# A lower bound from local energies: one C–Cl σ bond and two lone pairs of [Cl···CH₃···SH]⁻ with C 1.88 Å from Cl and 3.01 Å from S

The reacting complex [Cl···CH₃···SH]⁻, with C 1.88 Å from Cl and 3.01 Å from S, in a straight line. Its heavy atoms lie in the xy plane. We keep 6 electrons in 4 atom-centred combinations of RHF/def2-SVP orbitals, and freeze the other 38. They are 1 = sp(C→Cl), 2 = sp(Cl→C), 3 = pz(Cl), 4 = p(S). Only the Coulomb integrals (pp|qq) and the larger exchange integrals (pq|pq) are kept, and the mean field of the others is included in h. Off-diagonal elements of h that are smaller than 30 millihartree are dropped.

H = Σ h_pq E_pq + ½ Σ (pq|rs) (E_pq E_rs − δ_qr E_ps), where E_pq = a†_p↑ a_q↑ + a†_p↓ a_q↓. It is defined by these rounded integrals, in units of 5 millihartree, with h_pq = h_qp and (pq|rs) = (qp|rs) = (rs|pq). Any others are zero.
h11 = −323, h22 = −419, h33 = −377, h44 = −206, h12 = −54, h14 = 9
(11|11) = 140, (11|22) = 78, (11|33) = 59, (11|44) = 36, (22|22) = 128, (22|33) = 100, (22|44) = 24, (33|33) = 106, (33|44) = 22, (44|44) = 91
(23|23) = 9

Proved bounds are rounded outwards, and the gaps between them come from the printed numbers. Means, estimates and other approximate numbers below are rounded one at a time, so a list of them can miss its exact total in the last digit, and one that shows as zero may just be small. The bounds and gains that are used to compare choices come from unrounded coefficients, so a proof with rounded ones can differ from them. Choices that are combined are tuned again together, so their gains do not simply add.

The aim is to bound the lowest energy E with three up and three down electrons from below, using only a guess at the sizes of the ground state's amplitudes.

## A trial state

For an upper bound use a Gutzwiller state ψ. Start from the determinant with these molecular orbitals, given as unnormalized combinations of orbitals 1 to 4:
two electrons in each of (3, 5, 0, 0), (0, 0, 1, 0) and (−1, 0, 0, 10)
Expand it in occupations of the original orbitals, and multiply each term by g_p for every doubly occupied p, with g = (0.8, 0.7, 1, 0.7).
Let z1 be the number of electrons in orbital 1 minus one, m1 its up electrons minus its down electrons, and so on. Summing exactly over the determinants of ψ gives, after rounding,
⟨z⟩ ≈ (−0.30, 0.32, 1.00, 0.98)
⟨z²⟩ ≈ (0.44, 0.45, 1.00, 0.98)
The off-diagonal elements of h contribute −100.994 to its energy and the rest of H −1107.419, both rounded up, so E ≤ −1208.41.

## One square for each pair of determinants

Choose any positive number u_I for each determinant I. If H connects I and J by the element t, take the vector v = u_J |I⟩ ± u_I |J⟩, with the sign of t. The nonnegative operator |t| v v†/(u_I u_J) has that same element, and has |t| u_J/u_I and |t| u_I/u_J on its diagonal. Subtracting one of these for every such pair leaves a diagonal operator, with the values
e_I = H_II − Σ_J |H_IJ| u_J/u_I, summed over J ≠ I.
So E is at least the lowest of these local energies, which is Barta's inequality. The off-diagonal elements of H are the h_pq, for an electron that moves between p and q, and the exchange integrals (pq|pq), for two opposite spins that change places or a pair that moves. Measure the local energies from −1116, the lowest H_II, and write a determinant by what each orbital holds.

Taking every u = 1 gives Gershgorin's bound.

The lowest local energies are those of these determinants, and of any with the same sum:
|↑↓22⟩: 0 − 2·54 − 9 = −117
|0222⟩: 3 − 2·54 − 2·9 = −123
|↑2↓2⟩: 3 − 54 − 9 = −60
So E ≥ −1116 − 123 = −1239. The mean local energy, weighted by u², is about −6.31.
That mean is the energy of u itself when the signs are ignored, so no choice of u can give a bound above it.

## Improving the guess

Raising u for a determinant raises its own local energy and lowers its neighbours'. So u should grow where the local energy is lowest. Take u to be a product of factors g^f, like a Jastrow factor, where each f is a simple function of the occupations. These are the families to try:
- each orbital's charge: z1, z2, z3, z4
- Gutzwiller factors: z1², z2², z3², z4²
- spins across the strong hops: m1 m2
- charges across the strong hops: z1 z2
- both ends of a strong hop charged: z1² z2²
- other pairs of charges: z1 z3, z1 z4, z2 z3, z2 z4
- other coupled spins: m1 m4, m2 m3
A family is promising if it accounts for much of the variation in the local energy. So each round shows the share of its variance, weighted by u², that a least-squares fit gains from the family. But the bound depends only on the lowest local energies, so a family helps only if it tells those determinants from their neighbours. The last column is the lowest local energy with that family added, when all the g are tuned to make it highest (computed, not proved). We take the best by that column, for up to four rounds. After each choice we tune the g with a preference for values near 1, round them, and then adjust them in steps of 0.01 to raise the bound. That preference, as well as the rounding, can leave the bound below the value in the table.

## Round 1

| family | share of the variance | lowest local energy |
| --- | --- | --- |
| each orbital's charge | 87% | −109.2 |
| Gutzwiller factors | 53% | −108.8 |
| spins across the strong hops | 25% | −120.2 |
| charges across the strong hops | 51% | −119.8 |
| both ends of a strong hop charged | 27% | −119.8 |
| other pairs of charges | 17% | −108.8 |
| other coupled spins | 9% | −117.0 |

Take Gutzwiller factors. Tuning, rounding and adjusting the g gives
u = 0.79^(z1²) · 1.26^(z2²) · 6.21^(z4²)

The lowest local energies are those of these determinants, and of any with the same sum, where the ratios are shown rounded:
|↑↓22⟩: 0 − 108·0.9954 − 9·0.1272 ≈ −108.65
|0222⟩: 3 − 108·1.0046 − 18·0.2038 ≈ −109.17
|↑22↓⟩: 13 − 18·4.9059 − 54·0.6270 ≈ −109.16
So E ≥ −1116 − 109.17 = −1225.17. The mean local energy, weighted by u², is about −13.24.

## Round 2

| family | share of the variance | lowest local energy |
| --- | --- | --- |
| each orbital's charge | 59% | −92.6 |
| spins across the strong hops | 0% | −108.8 |
| charges across the strong hops | 51% | −108.2 |
| both ends of a strong hop charged | 0% | −108.8 |
| other pairs of charges | 8% | −94.2 |
| other coupled spins | 0% | −108.8 |

Take each orbital's charge. Tuning, rounding and adjusting the g gives
u = 0.91^(z1²) · 0.87^(z2²) · 1.85^(z4²) · 0.48^(z1) · 0.7^(z2) · 1.48^(z3) · 2.02^(z4)

The lowest local energies are those of these determinants, and of any with the same sum, where the ratios are shown rounded:
|↑↓22⟩: 0 − 54·1.15456 − 54·0.54288 − 9·0.11689 ≈ −92.71
|0222⟩: 3 − 108·0.8661 − 18·0.1411 ≈ −93.08
|↑22↓⟩: 13 − 9·7.0847 − 54·0.7172 − 9·0.4000 ≈ −93.09
So E ≥ −1116 − 93.1 = −1209.1. The mean local energy, weighted by u², is about −82.77.

## Round 3

| family | share of the variance | lowest local energy |
| --- | --- | --- |
| spins across the strong hops | 0% | −92.6 |
| charges across the strong hops | 0% | −92.6 |
| both ends of a strong hop charged | 0% | −92.6 |
| other pairs of charges | 1% | −92.6 |
| other coupled spins | 1% | −92.6 |

None of these beats the previous table's best by more than 2 millihartree, so stop.

## Where the slack is

The bound is about 0.69 below the upper bound. In ψ the squares account for 0.38 of that, and local energies above the lowest for 0.31. A perfect u would give about −1208.62 (computed, not proved), which is the lowest energy if every off-diagonal element of H is made negative. That is E itself, to these digits, so the fermions' signs cost nothing here.

## Result

So −1209.10 ≤ E ≤ −1208.41 is proved for this Hamiltonian. The window is 0.69 wide (about 3.4 millihartree). Diagonalizing in floating point gives E ≈ −1208.62, which isn't part of the proof.

# The same method for 6 electrons in 4 orbitals of [Cl···CH₃···SH]⁻ with C 2.19 Å from Cl and 2.22 Å from S

The reacting complex [Cl···CH₃···SH]⁻, with C 2.19 Å from Cl and 2.22 Å from S, in a straight line. We keep 6 electrons in 4 atom-centred combinations of RHF/def2-SVP orbitals, and freeze the other 38. They are 1 = p(C→Cl), 2 = sp(Cl→C), 3 = pz(Cl), 4 = sp(S→C). Only the Coulomb integrals (pp|qq) and the larger exchange integrals (pq|pq) are kept, and the mean field of the others is included in h.

H = Σ h_pq E_pq + ½ Σ (pq|rs) (E_pq E_rs − δ_qr E_ps), where E_pq = a†_p↑ a_q↑ + a†_p↓ a_q↓. It is defined by these rounded integrals, in units of 5 millihartree, with h_pq = h_qp and (pq|rs) = (qp|rs) = (rs|pq). Any others are zero.
h11 = −307, h22 = −412, h33 = −374, h44 = −253, h12 = −31, h14 = 32, h24 = −6
(11|11) = 131, (11|22) = 60, (11|33) = 47, (11|44) = 61, (22|22) = 119, (22|33) = 96, (22|44) = 29, (33|33) = 104, (33|44) = 26, (44|44) = 108
(23|23) = 8

The aim is to bound the lowest energy E with three up and three down electrons from below, using only a guess at the sizes of the ground state's amplitudes.

## A trial state

For an upper bound use a Gutzwiller state ψ. Start from the determinant with these molecular orbitals, given as unnormalized combinations of orbitals 1 to 4:
two electrons in each of (3, 10, 0, 1), (0, 0, 1, 0) and (−8, 1, 0, 20)
Expand it in occupations of the original orbitals, and multiply each term by g_p for every doubly occupied p, with g = (0.85, 0.65, 1, 0.65).
Summing exactly over the determinants of ψ gives, after rounding,
⟨z⟩ ≈ (−0.29, 0.71, 1.00, 0.58)
⟨z²⟩ ≈ (0.47, 0.73, 1.00, 0.62)
The off-diagonal elements of h contribute −87.46 to its energy and the rest of H −1145.98, both rounded up, so E ≤ −1233.44.

## One square for each pair of determinants

The off-diagonal elements of H are the h_pq, for an electron that moves between p and q, and the exchange integrals (pq|pq), for two opposite spins that change places or a pair that moves. Measure the local energies from −1159, the lowest H_II, and write a determinant by what each orbital holds.

Taking every u = 1 gives Gershgorin's bound.

The lowest local energies are those of these determinants, and of any with the same sum:
|0222⟩: 0 − 2·32 − 2·31 = −126
|↑22↓⟩: 3 − 2·32 − 31 − 6 = −98
|↑↓22⟩: 20 − 2·31 − 32 − 6 = −80
So E ≥ −1159 − 126 = −1285. The mean local energy, weighted by u², is about −1.25.

## Improving the guess

Take u to be a product of factors g^f, like a Jastrow factor, where each f is a simple function of the occupations. These are the families to try:
- each orbital's charge: z1, z2, z3, z4
- Gutzwiller factors: z1², z2², z3², z4²
- spins across the strong hops: m1 m2, m1 m4
- charges across the strong hops: z1 z2, z1 z4
- both ends of a strong hop charged: z1² z2², z1² z4²
- other pairs of charges: z1 z3, z2 z3, z2 z4, z3 z4
- other coupled spins: m2 m3, m2 m4
The last column is the lowest local energy with that family added, when all the g are tuned to make it highest (computed, not proved).

## Round 1

| family | share of the variance | lowest local energy |
| --- | --- | --- |
| each orbital's charge | 87% | −85.1 |
| Gutzwiller factors | 58% | −94.9 |
| spins across the strong hops | 36% | −106.8 |
| charges across the strong hops | 63% | −98.8 |
| both ends of a strong hop charged | 38% | −108.4 |
| other pairs of charges | 84% | −81.3 |
| other coupled spins | 25% | −126.0 |

Take other pairs of charges. Tuning, rounding and adjusting the g gives
u = 0.63^(z1 z3) · 1.48^(z2 z3) · 0.79^(z2 z4) · 1.07^(z3 z4)

The lowest local energies are those of these determinants, and of any with the same sum, where the ratios are shown rounded:
|↑22↓⟩: 3 − 32·1.3417 − 32·0.7453 − 31·0.4257 − 6·0.7230 ≈ −81.32
|↑↓22⟩: 20 − 31·1.8559 − 32·0.5888 − 31·0.5388 − 6·1.3832 ≈ −81.38
|2↑2↓⟩: 62 − 31·2.3492 − 32·1.6984 − 6·1.7509 − 6·0.9152 ≈ −81.17
So E ≥ −1159 − 81.38 = −1240.38. The mean local energy, weighted by u², is about −29.00.

## Round 2

| family | share of the variance | lowest local energy |
| --- | --- | --- |
| each orbital's charge | 16% | −81.3 |
| Gutzwiller factors | 21% | −74.5 |
| spins across the strong hops | 15% | −74.5 |
| charges across the strong hops | 4% | −74.5 |
| both ends of a strong hop charged | 14% | −74.7 |
| other coupled spins | 14% | −81.3 |

Take Gutzwiller factors. Tuning, rounding and adjusting the g gives
u = 0.79^(z1 z3) · 1.58^(z2 z3) · 1.26^(z2 z4) · 1.29^(z3 z4) · 0.82^(z1²) · 0.93^(z2²) · 0.89^(z4²)

The lowest local energies are those of these determinants, and of any with the same sum, where the ratios are shown rounded:
|0222⟩: 0 − 64·0.6660 − 62·0.5204 ≈ −74.89
|↑22↓⟩: 3 − 32·1.5015 − 31·0.4409 − 32·0.3547 − 6·0.7813 ≈ −74.75
|↑↓22⟩: 20 − 31·1.9218 − 32·0.5642 − 31·0.3026 − 6·1.2799 ≈ −74.69
So E ≥ −1159 − 74.89 = −1233.89. The mean local energy, weighted by u², is about −48.72.

## Round 3

| family | share of the variance | lowest local energy |
| --- | --- | --- |
| each orbital's charge | 2% | −74.5 |
| spins across the strong hops | 2% | −74.5 |
| charges across the strong hops | 2% | −74.5 |
| both ends of a strong hop charged | 2% | −74.5 |
| other coupled spins | 2% | −74.5 |

None of these beats the previous table's best by more than 2 millihartree, so stop.

## Where the slack is

The bound is about 0.45 below the upper bound. In ψ the squares account for 0.14 of that, and local energies above the lowest for 0.30. Rounding accounts for the remaining 0.01. A perfect u would give about −1233.49 (computed, not proved), which is the lowest energy if every off-diagonal element of H is made negative. That is E itself, to these digits, so the fermions' signs cost nothing here.

## Result

So −1233.89 ≤ E ≤ −1233.44 is proved for this Hamiltonian. The window is 0.45 wide (about 2.3 millihartree). Diagonalizing in floating point gives E ≈ −1233.49, which isn't part of the proof.

# The same method for 6 electrons in 5 orbitals of ethynol with its C1–C2–O angle at 80°

Ethynol (C₂H₂O, SMILES C#CO, with its heavy atoms numbered from the left), with its C1–C2–O angle set to 80°. It lies in the xy plane. Bond lengths in Å: C1–C2 1.20. We keep 6 electrons in 5 atom-centred combinations of RHF/def2-SVP orbitals, and freeze the other 16. They are 1 = sp(O), 2 = sp(C2), 3 = pz(C1), 4 = pz(C2), 5 = p(C1). Only the Coulomb integrals (pp|qq) and the larger exchange integrals (pq|pq) are kept, and the mean field of the others is included in h.

H = Σ h_pq E_pq + ½ Σ (pq|rs) (E_pq E_rs − δ_qr E_ps), where E_pq = a†_p↑ a_q↑ + a†_p↓ a_q↓. It is defined by these rounded integrals, in units of 10 millihartree, with h_pq = h_qp and (pq|rs) = (qp|rs) = (rs|pq). Any others are zero.
h11 = −282, h22 = −233, h33 = −210, h44 = −229, h55 = −214, h12 = 7, h15 = 14, h25 = −7, h34 = −18
(11|11) = 90, (11|22) = 28, (11|33) = 31, (11|44) = 33, (11|55) = 38, (22|22) = 63, (22|33) = 30, (22|44) = 55, (22|55) = 31, (33|33) = 61, (33|44) = 36, (33|55) = 55, (44|44) = 65, (44|55) = 36, (55|55) = 63
(24|24) = 7, (35|35) = 3

The aim is to bound the lowest energy E with three up and three down electrons from below, using only a guess at the sizes of the ground state's amplitudes.

## A trial state

For an upper bound use a Gutzwiller state ψ. Start from the determinant with these molecular orbitals, given as unnormalized combinations of orbitals 1 to 5:
two electrons in each of (20, 0, 0, 0, −3), (0, 10, 0, 0, 1) and (0, 0, 5, 3, 0)
Expand it in occupations of the original orbitals, and multiply each term by g_p for every doubly occupied p, with g = (0.75, 0.7, 0.7, 0.7, 0.85).
Summing exactly over the determinants of ψ gives, after rounding,
⟨z⟩ ≈ (0.93, 0.96, 0.33, −0.33, −0.89)
⟨z²⟩ ≈ (0.93, 0.96, 0.43, 0.43, 0.89)
The off-diagonal elements of h contribute −45.688 to its energy and the rest of H −870.209, both rounded up, so E ≤ −915.89.

## One square for each pair of determinants

The off-diagonal elements of H are the h_pq, for an electron that moves between p and q, and the exchange integrals (pq|pq), for two opposite spins that change places or a pair that moves. Measure the local energies from −880, the lowest H_II, and write a determinant by what each orbital holds.

Taking every u = 1 gives Gershgorin's bound.

The lowest local energies are those of these determinants, and of any with the same sum:
|22200⟩: 0 − 2·18 − 2·14 − 3·7 − 3 = −88
|22↑↓0⟩: 3 − 2·18 − 2·14 − 2·7 = −75
|2↑↑↓↓⟩: 23 − 2·18 − 4·7 − 14 − 3 = −58
So E ≥ −880 − 88 = −968. The mean local energy, weighted by u², is about 29.08.

## Improving the guess

Take u to be a product of factors g^f, like a Jastrow factor, where each f is a simple function of the occupations. These are the families to try:
- each orbital's charge: z1, z2, z3, z4, z5
- Gutzwiller factors: z1², z2², z3², z4², z5²
- spins across the strong hops: m1 m2, m1 m5, m2 m5, m3 m4
- charges across the strong hops: z1 z2, z1 z5, z2 z5, z3 z4
- both ends of a strong hop charged: z1² z2², z1² z5², z2² z5², z3² z4²
- other pairs of charges: z1 z3, z1 z4, z2 z4, z3 z5, z4 z5
- other coupled spins: m2 m4, m3 m5
The last column is the lowest local energy with that family added, when all the g are tuned to make it highest (computed, not proved).

## Round 1

| family | share of the variance | lowest local energy |
| --- | --- | --- |
| each orbital's charge | 77% | −49.9 |
| Gutzwiller factors | 11% | −63.0 |
| spins across the strong hops | 7% | −68.5 |
| charges across the strong hops | 26% | −61.0 |
| both ends of a strong hop charged | 5% | −69.3 |
| other pairs of charges | 36% | −75.0 |
| other coupled spins | 0% | −88.0 |

Take each orbital's charge. Tuning, rounding and adjusting the g gives
u = 2^(z1) · 1.27^(z2) · 0.86^(z3) · 0.71^(z4) · 0.65^(z5)

The lowest local energies are those of these determinants, and of any with the same sum, where the ratios are shown rounded:
|22↑↓0⟩: 3 − 18·1.2113 − 18·0.8256 − 28·0.3250 − 14·0.5118 ≈ −49.93
|2↑↓↑↓⟩: 13 − 18·1.211 − 18·0.826 − 7·1.954 − 14·0.325 − 7·0.635 − 7·0.512 ≈ −49.92
|2↑↑↓↓⟩: 23 − 18·1.211 − 18·0.826 − 7·1.954 − 10·1.000 − 14·0.325 − 7·0.635 − 7·0.512 ≈ −49.92
So E ≥ −880 − 49.93 = −929.93. The mean local energy, weighted by u², is about −16.01.

## Round 2

| family | share of the variance | lowest local energy |
| --- | --- | --- |
| Gutzwiller factors | 15% | −47.5 |
| spins across the strong hops | 26% | −47.5 |
| charges across the strong hops | 9% | −48.1 |
| both ends of a strong hop charged | 6% | −47.9 |
| other pairs of charges | 35% | −49.3 |
| other coupled spins | 1% | −49.9 |

Take Gutzwiller factors. Tuning, rounding and adjusting the g gives
u = 2.35^(z1) · 1.16^(z2) · 0.94^(z3) · 0.66^(z4) · 0.6^(z5) · 0.78^(z1²) · 0.97^(z2²) · 0.95^(z3²) · 0.95^(z4²) · 1.03^(z5²)

The lowest local energies are those of these determinants, and of any with the same sum, where the ratios are shown rounded:
|2↑↑↓↓⟩: 23 − 18·1.285 − 7·1.932 − 18·0.634 − 10·1.000 − 14·0.337 − 7·0.614 − 7·0.517 ≈ −47.70
|↑2↓↑↓⟩: 49 − 14·3.147 − 18·1.285 − 18·0.634 − 7·1.629 − 7·0.549 − 14·0.205 ≈ −47.72
|↑2↑↓↓⟩: 52 − 14·3.147 − 18·1.285 − 18·0.634 − 7·1.629 − 7·0.549 − 3·1.000 − 14·0.205 ≈ −47.72
So E ≥ −880 − 47.72 = −927.72. The mean local energy, weighted by u², is about −16.25.

## Round 3

| family | share of the variance | lowest local energy |
| --- | --- | --- |
| spins across the strong hops | 18% | −47.5 |
| charges across the strong hops | 15% | −45.8 |
| both ends of a strong hop charged | 8% | −47.5 |
| other pairs of charges | 32% | −40.5 |
| other coupled spins | 4% | −47.5 |

Take other pairs of charges. Tuning, rounding and adjusting the g gives
u = 1.97^(z1) · 1.69^(z2) · 0.94^(z3) · 0.7^(z4) · 0.46^(z5) · 0.92^(z1²) · 0.79^(z2²) · 0.85^(z3²) · 0.87^(z4²) · 0.86^(z5²) · 1.03^(z1 z3) · 1.31^(z1 z4) · 0.99^(z2 z4) · 1.09^(z3 z5) · 1.69^(z4 z5)

The lowest local energies are those of these determinants, and of any with the same sum, where the ratios are shown rounded:
|22↑↓0⟩: 3 − 18·1.223 − 28·0.295 − 18·0.447 − 14·0.401 ≈ −40.93
|↑↓↑↓2⟩: 84 − 14·4.5814 − 7·3.3749 − 18·0.8538 − 18·0.6405 − 7·0.8472 − 7·0.6235 ≈ −40.96
|↑↓↓↑2⟩: 91 − 14·4.5814 − 7·3.3749 − 18·0.8538 − 18·0.6405 − 7·1.0000 − 7·0.8472 − 7·0.6235 ≈ −40.96
So E ≥ −880 − 40.96 = −920.96. The mean local energy, weighted by u², is about −25.47.

## Round 4

| family | share of the variance | lowest local energy |
| --- | --- | --- |
| spins across the strong hops | 30% | −40.5 |
| charges across the strong hops | 0% | −40.5 |
| both ends of a strong hop charged | 3% | −40.5 |
| other coupled spins | 7% | −40.5 |

None of these beats the previous table's best by more than 2 millihartree, so stop.

## Where the slack is

The bound is about 5.07 below the upper bound. In ψ the squares account for 4.62 of that, and local energies above the lowest for 0.44. Rounding accounts for the remaining 0.01. A perfect u would give about −919.50 (computed, not proved), which is the lowest energy if every off-diagonal element of H is made negative. The rest of the way to E is the price of ignoring the signs, which can't all be favourable around every loop of moves.

## Result

So −920.96 ≤ E ≤ −915.89 is proved for this Hamiltonian. The window is 5.07 wide (about 51 millihartree). Diagonalizing in floating point gives E ≈ −916.71, which isn't part of the proof.